Weighted cluster bounds for the t–Jz model on a two-dimensional net with four-rings and three sites per cell at n = 8/9

Spin-½ electrons move on an infinite two-dimensional lattice with sites A, B and C in each cell, and the operators c are projected so that no site is doubly occupied. Each cell's bonds, with the far end's cell offset in brackets, are of four types:
  α: A–B
  β: A–C, B–C(1,1)
  γ: C–C(1,0)
  δ: C–C(1,1)
Coordination numbers are 2 for A and B, and 6 for C.

  H = Σ_bonds [−t T_ij + Jz(Sᶻ_i Sᶻ_j − (1/4) n_i n_j)],

with T_ij = Σ_σ (c†_iσ c_jσ + h.c.), n_i = n_i↑ + n_i↓ and S_i the spin at i. Here t = 1 and Jz = 1. There are n = 8/9 electrons per site, or 8/3 per cell, with any magnetization, and e is the ground-state energy per site. How well do clusters of 2 to 10 sites bound e from below?

Bounds are rounded outwards (lower ones down, upper ones up), and levels are rounded down unless marked “about”; a tiny safety margin can shift even round values. Unless stated otherwise, gaps and percentages come from the printed numbers.

Single bonds. Sharing each site's terms equally among its bonds writes H − μ Σ n_i, with μ = 2, as a sum of two-site operators h.
  α, 1 per cell (1 = A, 2 = B): h = −T_12 + Sᶻ_1 Sᶻ_2 − 0.25 n_1 n_2 − (n_1 + n_2). With N = 0 to 2 electrons the lowest levels are 0, −2 and −2.5.
  β, 2 per cell (1 = A, 2 = C): h = −T_12 + Sᶻ_1 Sᶻ_2 − 0.25 n_1 n_2 − n_1 − (1/3) n_2. The levels are 0, −2/3 − (1/3)√10 ≥ −1.7208 and −11/6.
  γ, 1 per cell (1 = C, 2 = C): h = −T_12 + Sᶻ_1 Sᶻ_2 − 0.25 n_1 n_2 − (1/3)(n_1 + n_2). The levels are 0, −4/3 and −7/6.
  δ, 1 per cell (1 = C, 2 = C): the same h as γ.
A cell has ⟨Σ n_i⟩ = 8/3, so e ≥ [−2.5 + 2 × (−1.8334) − 1.3334 − 1.3334 + 2 × 8/3]/3 ≥ −1.1668.

Upper bounds come from trial states. Uncorrelated sites, filled at random, have energy −80/243. A Fermi sea with one fixed spin direction on each site in a doubled cell (a net spin of 0.11 per site, densities that differ by up to 0.32 on equivalent sites) gives e ≤ −0.7899. Separate strips holding 9/10 of the bonds, in matrix-product states of bond dimension 120, give e ≤ −0.8293. A gap is the distance from a lower bound to −0.8293, relative to the energy −80/243 + 0.8293 ≈ 0.5001 gained over the uncorrelated sites.

Anderson's clusters. Averaging a ground state over the lattice's symmetries keeps its energy and gives equivalent terms equal means. The equivalent sites are A ~ B. So if a cluster operator h has the same total coefficient, for each type of term, as one cell of H − μ Σ n_i, then 3e − (8/3)μ = ⟨h⟩, which is at least the lowest level λ of h over all sectors of particle number and Sᶻ. Each bound has its own best μ, and a cluster's means refer to a mixture of the lowest states of h with the right density. Several clusters (I, II, …) may share h, and then their λ add. In equal sharing, each of them counts once for every symmetric copy that it has per cell. The table gives the lower bound on e when each total is shared equally, and when the shares are optimized. Sites are named by position, so B10 is site B of cell (1,0).
row | sites | shape | bonds | largest sector | equal weights | optimized | gap | seconds
(a) | A00 B00 C00; C00 C01 C11 | path; path | 1α 1β; 1γ 1δ | 6 | −1.0940 | −1.0556 | 45% | 0.1
(b) | A00 B00 C00 C11; C00 C10 C11 C21 | 4-ring; 4-ring | 1α 2β 1δ; 2γ 2δ | 12 | −0.9965 | −0.9819 | 31% | 0.2
(c) | A00 B00 C00 C11; A00 B00 C00 C10 | 4-ring; path | 1α 2β 1δ; 1α 1β 1γ | 12 | −1.0864 | −1.0025 | 35% | 0.3
(d) | A00 B00 C00 C01 C11 | 4-ring, one dangling site | 1α 2β 1γ 1δ | 30 | −1.0034 | −0.9843 | 31% | 0.2
(e) | A00 B00 C00 C10 C11 C21 | two 4-rings | 1α 2β 2γ 2δ | 90 | −0.9571 | −0.9465 | 23% | 0.2
(f) | A00 B00 C00 C01 A11 C11 | 4-ring, two dangling sites | 1α 3β 1γ 1δ | 90 | −0.9809 | −0.9595 | 26% | 0.3
(g) | A00 B00 C00 A10 C10 C11 C21 | two 4-rings, one dangling site | 1α 3β 2γ 2δ | 210 | −0.9533 | −0.9438 | 23% | 0.8
(h) | A00 B00 C00 C01 A11 B11 C11 | 4-ring, three dangling sites | 2α 3β 1γ 1δ | 210 | −0.9853 | −0.9544 | 25% | 0.8
(i) | A00 B00 C00 A10 B10 C10 C11 C21 | three 4-rings | 2α 4β 2γ 2δ | 560 | −0.9402 | −0.9402 | 22% | 0.4
(j) | A00 B00 C00 C01 A11 C11 C21 C22 | 4-ring, four dangling sites | 1α 3β 2γ 2δ | 560 | −0.9400 | −0.8942 | 13% | 2
(k) | A00 B00 C00 A10 B10 C10 A11 C11 C21 | three 4-rings, one dangling site | 2α 5β 2γ 2δ | 1680 | −0.9334 | −0.9272 | 20% | 6
(l) | A00 B00 C00 C01 A11 B11 C11 C21 C22 | two 4-rings, two dangling sites | 2α 4β 2γ 2δ | 1680 | −0.9163 | −0.8906 | 12% | 3
(m) | A00 B00 C00 C10 A11 B11 C11 C21 C22 C32 | four 4-rings | 2α 4β 3γ 4δ | 4200 | −0.9434 | −0.9096 | 16% | 18
(n) | A00 B00 C00 C01 A11 B11 C11 C21 A22 C22 | two 4-rings, three dangling sites | 2α 5β 2γ 2δ | 4200 | −0.9229 | −0.8903 | 12% | 30
With equal weights (d), (h), (m) and (n) each lose to some smaller cluster. Optimized, (j) with 8 sites beats every equal-weight row. At equal size, optimized (j) beats (i), (l) beats (k) and (n) beats (m) despite having fewer bonds.

Number the sites as listed, from 1. Row (a) has bonds α 12, β 13 in I and γ 23, δ 13 in II. Its optimized weights, at μ = 2, round to
  h on I = −T_12 − 2 T_13 + Sᶻ_1 Sᶻ_2 + 2 Sᶻ_1 Sᶻ_3 − 0.25 n_1 n_2 − 0.5 n_1 n_3 − 3.5 n_1 − 0.5 n_2.
  h on II = −T_23 − T_13 + Sᶻ_2 Sᶻ_3 + Sᶻ_1 Sᶻ_3 − 0.25 n_2 n_3 − 0.25 n_1 n_3 − 0.5 n_1 − 0.5 n_2 − n_3.
With 0, 1, 2, … electrons the lowest levels are about 0.00, −4.61, −5.500, −5.500 on I; 0.00, −2.19, −3.000, −3.000 on II. The proved minima give e ≥ [−5.5001 − 3.0001 + 2 × 8/3]/3 ≥ −1.0557. Keeping more decimals of the minima gives −1.0556.

Row (b) has bonds α 12, β 13 24, δ 34 in I and γ 12 34, δ 13 24 in II. Its optimized weights, at μ = 1.34, round to
  h on I = −T_12 − 2(T_13 + T_24)/2 − 0.73 T_34 + Sᶻ_1 Sᶻ_2 + 2(Sᶻ_1 Sᶻ_3 + Sᶻ_2 Sᶻ_4)/2 + 0.11 Sᶻ_3 Sᶻ_4 − 0.25 n_1 n_2 − 0.5(n_1 n_3 + n_2 n_4)/2 − 0.69 n_3 n_4 − 2.68(n_1 + n_2)/2 + 0.1(n_3 + n_4)/2.
  h on II = −(T_12 + T_34)/2 − 0.27(T_13 + T_24)/2 + (Sᶻ_1 Sᶻ_2 + Sᶻ_3 Sᶻ_4)/2 + 0.89(Sᶻ_1 Sᶻ_3 + Sᶻ_2 Sᶻ_4)/2 − 0.25(n_1 n_2 + n_3 n_4)/2 + 0.44(n_1 n_3 + n_2 n_4)/2 − 1.44(n_1 + n_2 + n_3 + n_4)/4.
The levels are about 0.00, −2.81, −4.47, −4.798, −4.798 on I; 0.00, −1.00, −1.720, −1.720, −1.723 on II. The proved minima give e ≥ [−4.7979 − 1.7226 + 1.34 × 8/3]/3 ≥ −0.9824. A separate certificate, not shown, has less rounded coefficients, and its own minima over all particle numbers give −0.9819.

Row (e) has bonds α 12, β 13 25, γ 34 56, δ 35 46. Its optimized weights, at μ = 1.02, round to
  h = −T_12 − 2(T_13 + T_25)/2 − (T_34 + T_56)/2 − 0.85 T_35 − 0.15 T_46 + Sᶻ_1 Sᶻ_2 + 2(Sᶻ_1 Sᶻ_3 + Sᶻ_2 Sᶻ_5)/2 + (Sᶻ_3 Sᶻ_4 + Sᶻ_5 Sᶻ_6)/2 + 0.64 Sᶻ_3 Sᶻ_5 + 0.36 Sᶻ_4 Sᶻ_6 − 0.25 n_1 n_2 − 0.5(n_1 n_3 + n_2 n_5)/2 − 0.25(n_3 n_4 + n_5 n_6)/2 − 0.36 n_3 n_5 + 0.11 n_4 n_6 − 2.04(n_1 + n_2)/2 − 0.38(n_3 + n_5)/2 − 0.64(n_4 + n_6)/2.
The levels are about 0.00, −2.68, −4.42, −5.02, −5.558, −5.560, −5.560. The proved minimum gives e ≥ [−5.5601 + 1.02 × 8/3]/3 = −0.9467. A separate certificate with less rounded coefficients gives −0.9465.

Row (l) has bonds α 12 56, β 13 27 57 69, γ 47 78, δ 37 79. In its certificate, at μ = 0.52, h is the sum over rows of the coefficient times the average of the operators.
operators | equal share | mean at equal shares (uncertified) | optimized coefficient, rounded
T_ij on β bonds, total −2:
  T_13, T_69 | 1/2 | 0.27 | −0.23
  T_27, T_57 | 1/2 | 0.16 | −1.77
Sᶻ_i Sᶻ_j on β bonds, total 2:
  Sᶻ_1 Sᶻ_3, Sᶻ_6 Sᶻ_9 | 1/2 | −0.17 | 0.3
  Sᶻ_2 Sᶻ_7, Sᶻ_5 Sᶻ_7 | 1/2 | −0.13 | 1.7
n_i n_j on β bonds, total −0.5:
  n_1 n_3, n_6 n_9 | 1/2 | 0.73 | −0.29
  n_2 n_7, n_5 n_7 | 1/2 | 0.76 | −0.21
n_i on A and B, total −1.04:
  n_1, n_6 | 1/2 | 0.89 | −0.17
  n_2, n_5 | 1/2 | 0.92 | −0.87
n_i on C, total −0.52:
  n_3, n_9 | 2/5 | 0.84 | 0.25
  n_4, n_8 | 2/5 | 0.91 | 0.01
  n_7 | 1/5 | 0.83 | −0.78
The terms that leave no choice add −(T_12 + T_56)/2 − (T_47 + T_78)/2 − (T_37 + T_79)/2 + (Sᶻ_1 Sᶻ_2 + Sᶻ_5 Sᶻ_6)/2 − 0.25(n_1 n_2 + n_5 n_6)/2 + (Sᶻ_4 Sᶻ_7 + Sᶻ_7 Sᶻ_8)/2 − 0.25(n_4 n_7 + n_7 n_8)/2 + (Sᶻ_3 Sᶻ_7 + Sᶻ_7 Sᶻ_9)/2 − 0.25(n_3 n_7 + n_7 n_9)/2.
The levels are about 0.00, −2.19, −3.24, −3.78, −3.98, −4.035, −4.056, −4.058, −4.057, −4.060. The proved minimum gives e ≥ [−4.0601 + 0.52 × 8/3]/3 ≥ −0.8912. A separate certificate with less rounded coefficients gives −0.8906. Equal weights let ⟨T_13⟩ exceed ⟨T_27⟩ by 0.11, and the optimum brings both to about 0.18.

Reweighting (l) gains 0.0257, or 30% of its gap at equal weights. By the unrounded bounds of separate runs, reweighting only n_i gives 21% of that gain, only Sᶻ_i Sᶻ_j gives 10%, only T_ij gives 4% and only n_i n_j gives 1%. Reweighting all but n_i gives 70%, all but Sᶻ_i Sᶻ_j gives 67%, all but T_ij gives 73% and all but n_i n_j gives over 99%.

The gap 0.0613 of (l) splits among the terms of H by the difference of their uncertified means:
term | coefficient per site | mean in the bound | in the best trial state | part of the gap
T_ij on β bonds | −2/3 | 0.1769 | 0.1963 | −0.0129
T_ij on γ bonds | −1/3 | 0.1502 | 0.0626 | 0.0292
Sᶻ_i Sᶻ_j on α bonds | 1/3 | −0.1947 | −0.1989 | −0.0014
Sᶻ_i Sᶻ_j on β bonds | 2/3 | −0.1710 | −0.1778 | −0.0045
n_i n_j on β bonds | −1/6 | 0.7827 | 0.7747 | 0.0013
Sᶻ_i Sᶻ_j on γ bonds | 1/3 | −0.1649 | −0.0734 | 0.0305
n_i n_j on γ bonds | −1/12 | 0.7765 | 0.7638 | 0.0011
Sᶻ_i Sᶻ_j on δ bonds | 1/3 | −0.1528 | −0.0995 | 0.0178
n_i n_j on δ bonds | −1/12 | 0.7751 | 0.7550 | 0.0017
Three smaller terms, not listed, make up −0.0015.

Result: −0.8903 ≤ e ≤ −0.8293, a gap of 12%. The lower bound comes from row (n), by a separate certificate that is not shown. The best mean-field energy found, −0.7899, is too high by 0.0394 to 0.1004.